A two-dimensional donor in a disc with a harmonic potential and a Neumann wall: Temple and Lehmann bounds

In effective atomic units, H = −½∇² − 2/r + 8r² acts in the 2D continuum region r < 1, with ∂ψ/∂r = 0 at r = 1. States go as e^(imφ). Enclose E, the lowest level with m = −2. Levels are counted within that sector.

Bounds, including intermediate ones, are rounded outwards (lower ones down, upper ones up). Gaps and percentages come from the printed numbers.

If E < ρ ≤ E₂, the second level, then (H − E)(H − ρ) ≥ 0. That gives Temple's E ≥ ⟨H⟩ − variance/(ρ − ⟨H⟩) whenever ⟨H⟩ < ρ. A polynomial with one node whose local energy Hψ/ψ is proved to exceed 21.7 shows that E₂ does too. Rounding down, take ρ = 21.

Put r = x and write the radial function as r² f(x). On 0 < x < 1,
  Hf = [−x f″ − 5f′ − (4 − 16x³)f]/(2x).
The measure is x⁵ dx, and f needs f′(1) = −2f(1). The first three basis functions are
  f₁ = 3 − 2x,  Hf₁ = −1/x + 4 + 24x² − 16x³
  f₂ = 4x − 3x²,  Hf₂ = −10/x + 10 + 6x + 32x³ − 24x⁴
  f₃ = 5x² − 4x³,  Hf₃ = −30 + 32x + 8x² + 40x⁴ − 32x⁵
i, j | ⟨fᵢ, fⱼ⟩ | ⟨fᵢ, Hfⱼ⟩ | ⟨Hfᵢ, Hfⱼ⟩
1, 1 | 2/7 | 223/105 | 48101/2772
1, 2 | 43/168 | 1523/770 | 1613567/90090
2, 2 | 7/30 | 1273/660 | 1828331/90090
1, 3 | 83/360 | 116/63 | 820844/45045
2, 3 | 211/990 | 335033/180180 | 990512/45045
3, 3 | 13/66 | 332641/180180 | 162014/6435

Alone, f₁ has ⟨H⟩ = 223/30 ≈ 7.433 and variance 5.479. Subtracting 5.479/13.57 ≈ 0.404 gives E ≥ 7.029.
The 2×2 secular equation ε² − 29.54869ε + 159.4763 ≈ 0 has roots 7.1060 and 22.443 (rounded up), so E ≤ 7.1060. Lehmann's vector, which maximizes the Temple bound, is near
  f = 7f₁ − 4f₂ = 21 − 30x + 12x²,
  Hf = 33/x − 12 − 24x + 168x² − 240x³ + 96x⁴,
with ⟨H⟩ = 1329/187 ≈ 7.106952 and variance 0.07590. Subtracting 0.07590/13.89 ≈ 0.005464 gives E ≥ 7.10148.
The 3×3 secular equation ε³ − 79.4294ε² + 1616.81ε − 7836.96 ≈ 0 has roots 7.1059, 21.852 and 50.473 (rounded up), so E ≤ 7.1059. Lehmann's vector is near
  f = 15f₁ − 5f₂ − 2f₃ = 45 − 50x + 5x² + 8x³,
  Hf = 35/x + 70 − 94x + 344x² − 400x³ + 40x⁴ + 64x⁵,
with ⟨H⟩ ≈ 7.12562 and variance 0.3167. Subtracting 0.3167/13.87 ≈ 0.02283 gives E ≥ 7.1027.

More polynomials close the gap, which is given relative to Δ = E₂ − E ≈ 14.6:
functions | Ritz upper | Temple with Ritz's vector | Lehmann lower | gap/Δ | seconds
1 | 7.44 | 7.02 | 7.02 | 0.029 | 0.001
2 | 7.1060 | 7.1008 | 7.1016 | 3.0e-4 | 0.002
3 | 7.1059 | 7.1007 | 7.1027 | 2.2e-4 | 0.004
4 | 7.10504 | 7.10487 | 7.10491 | 8.9e-6 | 0.004
6 | 7.10501949 | 7.10501873 | 7.10501889 | 4.1e-8 | 0.008

At ρ = 21, raising the lower bound from 7.1027 to 7.10501889 closes 72% of the 3-function gap.

Local-energy bounds on the lowest level at four values of m:
m | lower | upper
0 | −7.379 | −7.378
1 | 2.838 | 2.839
2 | 7.105 | 7.106
3 | 11.871 | 11.872
So E lies above the lowest levels of m = 0 and 1, and below every level of m = 3.